Two fermions and an impurity in a one-dimensional trap

Two identical fermions A of mass 3 and an atom B of mass 2 move on a continuous line, each in a harmonic trap with ħ = ω = 1. Pairs repel by gδ(x − x′), with g(AB) = 0.5. E is the second level of even parity of the internal motion, without the centre of mass's ½.

Bounds are rounded outwards (lower ones down, upper ones up). Gaps come from the printed numbers.

In mass-scaled coordinates this is a plane oscillator, where a pair of reduced mass μ makes a δ line of strength γ = g√μ: 0.5√(6/5) = 0.54772 for AB. Each ordering fills a wedge of angle φ, with cos²φ = (3/2) × (6/5)/3² = 1/5 (63.435°) for AAB and cos²φ = (6/5) × (6/5)/2² = 9/25 (53.130°) for ABA. Free levels are 3, 5, 5, 7, 7, 7, 9, 9, …, and hard cores on all three pairs give 3 + 180°/63.435° in AAB, so 5 ≤ E ≤ 5.838.

In the free states with (3, 1) and (1, 3) quanta along and across AA, √π V = 2 × 0.54772 × [[44/125, −4/125], [−4/125, 74/125]] ≈ [[0.386, −0.035], [−0.035, 0.649]], with eigenvalues 0.381 and 0.654, so first order estimates 5 + 0.381/√π = 5.215.

Weinstein weakens each line by letting it act on only n Hermite modes. With G their free resolvent, each negative eigenvalue of 1/γ + G(ε) is a level lifted above ε. One mode for each line lifts this level by less than 0.01.

Rayleigh–Ritz with polynomials in each wedge's polar coordinates gives upper bounds. Gaps are relative to the shift from 5, about 0.189.
n | trial functions | lower | upper | gap | time
1 | hard cores | 5.00 | 5.84 | 444% | 50 ms
2 | hard cores | 5.05 | 5.84 | 418% | 50 ms
4 | 36 | 5.18901 | 5.18919 | 0.095% | 60 ms
8 | 78 | 5.18901362 | 5.18901383 | 0.00011% | 80 ms
So 5.18901362 ≤ E ≤ 5.18901383.

The same methods enclose the other low levels of this symmetry.
level | free | bounds (lower at n = 8) | all cores hard
lowest | 3 | [3.233111, 3.233112] | 1 + 180°/63.435° ≈ 3.838 in AAB
third | 5 | [5.328042, 5.328043] | 1 + 360°/63.435° ≈ 6.675 in AAB
fourth | 7 | [7.034547, 7.034548] | 1 + 360°/53.130° ≈ 7.776 in ABA
fifth | 7 | [7.164363, 7.164364] | 5 + 180°/63.435° ≈ 7.838 in AAB
sixth | 7 | [7.323044, 7.323045] | 3 + 360°/63.435° ≈ 8.675 in AAB

Scaling all couplings:
g(AB) | lower at n = 16 | upper
0.05 | 5.0212685 | 5.0212686
0.25 | 5.1013259 | 5.1013260
1 | 5.3249915 | 5.3249917
5 | 5.6662792 | 5.6662797